Weighted cluster bounds for the attractive Hubbard model on the honeycomb lattice with second-neighbour bonds at n = 1/2

Spin-½ electrons move on an infinite two-dimensional lattice with sites A and B in each cell. Each cell's bonds, with the far end's cell offset in brackets, are of two types:
  α (first neighbours): A–B, B–A(1,0), B–A(0,1), with t = 1
  β (second neighbours): A–A(1,0), B–B(1,0), A–A(0,1), B–B(0,1), A–A(1,−1), B–B(1,−1), with t = −0.5
Each site has nine bonds.

  H = −Σ_bonds t T_ij + Σ_sites U d_i,

with T_ij = Σ_σ (c†_iσ c_jσ + h.c.), n_i = n_i↑ + n_i↓ and d_i = n_i↑ n_i↓. Here U = −4. There are n = 1/2 electrons per site, or 1 per cell, and e is the ground-state energy per site. How well do clusters of 2 to 8 sites, and stars, bound e from below?

Bounds are rounded outwards (lower ones down, upper ones up), and levels are rounded down unless marked “about”; a tiny safety margin can shift even round values. Unless stated otherwise, gaps and percentages come from the printed numbers.

Single bonds. Sharing each site's terms equally among its bonds writes H − μ Σ n_i, with μ = −5.6, as a sum of two-site operators h.
  α, 3 per cell: h = −T_12 − (4/9)(d_1 + d_2) + (28/45)(n_1 + n_2). Its covalent and even ionic singlets form [[56/45, −2], [−2, 0.8]]. With N = 0 to 4 electrons the lowest levels are 0, −17/45, 46/45 − (2/9)√82 ≥ −0.9901, 19/45 and 1.6.
  β, 6 per cell: h = 0.5 T_12 − (4/9)(d_1 + d_2) + (28/45)(n_1 + n_2). Its covalent and even ionic singlets form [[56/45, 1], [1, 0.8]]. The levels are 0, 11/90, 46/45 − (1/9)√85 ≥ −0.0022, 83/90 and 1.6.
A cell has ⟨Σ n_i⟩ = 1, so e ≥ [3 × (−0.9901) + 6 × (−0.0022) − 5.6]/2 ≥ −4.2918.

Stars. Give each site its own terms, with μ = −2.5, and half of each of its bonds. Its neighbours then enter through a single orbital 2, with hopping ½√(Σt²).
  Σt² = 3 × 1² + 6 × 0.5², so h = −√1.125 T_12 − 4 d_1 + 2.5 n_1, with lowest levels 0, 1.25 − 0.25√43 ≥ −0.3894, −0.9680, 1.75 − 0.75√3 ≥ 0.4509 and 1 for N = 0 to 4.
So e ≥ [2 × (−0.9680) − 2.5]/2 = −2.2180.

Upper bounds come from trial states. Uncorrelated sites, filled at random so as to minimize just the on-site terms, have energy −1. A BCS state (on-site pair amplitudes up to 0.35) gives e ≤ −1.4810. Separate strips holding 13/18 of the bonds, in matrix-product states of bond dimension 50, give e ≤ −1.4163. A gap is the distance from a lower bound to −1.4810, relative to the energy −1 + 1.4810 = 0.4810 gained over the uncorrelated sites.

Anderson's clusters. Averaging a ground state over the lattice's symmetries keeps its energy and gives equivalent terms equal means. All sites are equivalent. So if a cluster operator h has the same total coefficient, for each type of term, as one cell of H − μ Σ n_i, then 2e − μ = ⟨h⟩, which is at least the lowest level λ of h over all sectors of particle number and Sᶻ. Each bound has its own best μ, and a cluster's means refer to a mixture of the lowest states of h with the right density. The table gives the lower bound on e when each total is shared equally, and when the shares are optimized. Sites are named by position, so B10 is site B of cell (1,0).
row | sites | shape | bonds | largest sector | equal weights | optimized | gap | seconds
(a) | A00 B00 A01 | triangle | 2α 1β | 9 | −2.8100 | −2.3045 | 171% | <0.1
(b) | A00 B00 A01 A10 | complete graph | 3α 3β | 36 | −1.7913 | −1.7913 | 65% | <0.1
(c) | A01 B01 A10 B10 A11 | four triangles | 4α 4β | 100 | −2.1660 | −2.0237 | 113% | 0.2
(d) | A00 B00 A01 B01 A10 | five triangles | 4α 4β | 100 | −1.9614 | −1.7663 | 59% | 0.3
(e) | B00 A01 B01 A10 B10 A11 | eight triangles | 6α 6β | 400 | −1.9587 | −1.9587 | 99% | 0.2
(f) | A01 B01 A02 B10 A11 B11 | eight triangles | 5α 6β | 400 | −1.8886 | −1.7209 | 50% | 0.3
(g) | A00 B00 A01 B01 A10 B10 A11 | eleven triangles | 7α 8β | 1225 | −1.8809 | −1.7213 | 50% | 2
(h) | A01 B01 A02 B02 B10 A11 B11 | ten triangles | 6α 8β | 1225 | −1.9162 | −1.6987 | 45% | 3
(i) | A01 B01 A02 B02 B10 A11 B11 A12 | 14 triangles | 8α 10β | 4900 | −1.8446 | −1.6801 | 41% | 11
(j) | A01 B01 A02 A10 B10 A11 B11 A20 | 13 triangles | 7α 10β | 4900 | −1.8885 | −1.6659 | 38% | 11
With equal weights (c), (d), (e), (f), (g), (h), (i) and (j) each lose to some smaller cluster. Optimized, (d) with 5 sites beats every equal-weight row. At equal size, optimized (f) beats (e), (h) beats (g) and (j) beats (i) despite having fewer bonds.

Number the sites as listed, from 1. Row (a) has bonds α 12 23, β 13. Its optimized weights, at μ = −4.61, round to
  h = −3(T_12 + T_23)/2 + 3 T_13 − 8.35(d_1 + d_3)/2 + 0.35 d_2 + 8.6(n_1 + n_3)/2 + 0.62 n_2.
With 0, 1, 2, … electrons the lowest levels are about 0.000, 0.003, 0.001, 0.001, 0.08, 6.01, 10.44. The proved minimum gives e ≥ [−0.0001 − 4.61]/2 ≥ −2.3051. A separate certificate, not shown, has less rounded coefficients, and its own minimum over all particle numbers gives −2.3045.

Row (d) has bonds α 12 23 25 34, β 13 15 24 35. Its optimized weights, at μ = −3.49, round to
  h = −1.76(T_12 + T_25)/2 − 1.07 T_23 − 0.17 T_34 + 2.01(T_13 + T_35)/2 + 0.87 T_15 + 0.12 T_24 − 2.93(d_1 + d_5)/2 − 1.71 d_2 − 3.43 d_3 + 0.07 d_4 + 2.86(n_1 + n_5)/2 + 1.59 n_2 + 2.53 n_3.
The levels are about 0.000, −0.026, −0.042, −0.043, −0.044, −0.020, 0.01, 0.06, 0.15, 3.36, 5.96. The proved minimum gives e ≥ [−0.0436 − 3.49]/2 = −1.7668. A separate certificate with less rounded coefficients gives −1.7663.

Row (f) has bonds α 12 23 25 45 56, β 13 15 24 26 35 46. Its optimized weights, at μ = −3.41, round to
  h = −1.97(T_12 + T_23 + T_45 + T_56)/4 − 1.03 T_25 + 0.85(T_13 + T_46)/2 + 2.15(T_15 + T_24 + T_26 + T_35)/4 − 2.67(d_1 + d_3 + d_4 + d_6)/4 − 5.33(d_2 + d_5)/2 + 2.7(n_1 + n_3 + n_4 + n_6)/4 + 4.12(n_2 + n_5)/2.
The levels are about 0.000, 0.25, −0.032, 0.20, −0.032, 0.20, −0.002, 0.25, 0.06, 0.77, 1.27, 3.75, 5.64. The proved minimum gives e ≥ [−0.0317 − 3.41]/2 ≥ −1.7209.

Row (h) has bonds α 12 23 26 34 56 67, β 13 16 24 25 27 36 47 57. In its certificate, at μ = −3.37, h is the sum over rows of the coefficient times the average of the operators.
operators | equal share | mean at equal shares (uncertified) | optimized coefficient, rounded
T_ij on α bonds, total −3:
  T_12 | 1/6 | 0.72 | −0.5
  T_23 | 1/6 | 0.46 | −0.55
  T_26 | 1/6 | 0.34 | −1
  T_34 | 1/6 | 0.67 | −0.05
  T_56 | 1/6 | 0.25 | −0.45
  T_67 | 1/6 | 0.83 | −0.45
T_ij on β bonds, total 3:
  T_13 | 1/8 | 0.12 | 0.37
  T_16 | 1/8 | −0.08 | 0.43
  T_24 | 1/8 | −0.48 | 0.18
  T_25 | 1/8 | −0.46 | 0.54
  T_27 | 1/8 | −0.28 | 0.59
  T_36 | 1/8 | −0.82 | 0.43
  T_47 | 1/8 | −0.59 | 0.06
  T_57 | 1/8 | 0.19 | 0.4
d_i, total −8:
  d_1 | 1/7 | 0.05 | −0.59
  d_2 | 1/7 | 0.45 | −3.71
  d_3 | 1/7 | 0.15 | −0.64
  d_4 | 1/7 | 0.11 | 0.06
  d_5 | 1/7 | 0.02 | −0.7
  d_6 | 1/7 | 0.25 | −1.64
  d_7 | 1/7 | 0.10 | −0.78
n_i, total 6.74:
  n_1 | 1/7 | 0.19 | 0.59
  n_2 | 1/7 | 1.11 | 2.63
  n_3 | 1/7 | 0.52 | 0.64
  n_4 | 1/7 | 0.44 | 0.01
  n_5 | 1/7 | 0.11 | 0.66
  n_6 | 1/7 | 0.74 | 1.48
  n_7 | 1/7 | 0.39 | 0.73
The levels are about 0.000, −0.015, −0.027, −0.029, −0.028, −0.008, 0.002, 0.04, 0.07, 0.14, 0.23, 0.87, 1.30, 3.69, 5.48. The proved minimum gives e ≥ [−0.0286 − 3.37]/2 = −1.6993. A separate certificate with less rounded coefficients gives −1.6987. Equal weights let ⟨T_57⟩ exceed ⟨T_36⟩ by 1.01, and the optimum brings both to about −0.32.

Reweighting (h) gains 0.2175, or 50% of its gap at equal weights. By the unrounded bounds of separate runs, reweighting only T_ij gives 40% of that gain, only n_i gives 25% and only d_i gives 21%. Reweighting all but T_ij gives 30%, all but n_i gives 76% and all but d_i gives 86%.

The gap 0.2177 of (h) splits among the terms of H by the difference of their uncertified means:
term | coefficient per site | mean in the bound | in the best trial state | part of the gap
T_ij on α bonds | −1.5 | 0.30910 | 0.34052 | −0.047
T_ij on β bonds | 1.5 | −0.31789 | −0.15515 | 0.244
d_i | −4 | 0.18953 | 0.18438 | 0.021

Result: −1.6659 ≤ e ≤ −1.4810, a gap of 38%. The lower bound comes from row (j), by a separate certificate that is not shown.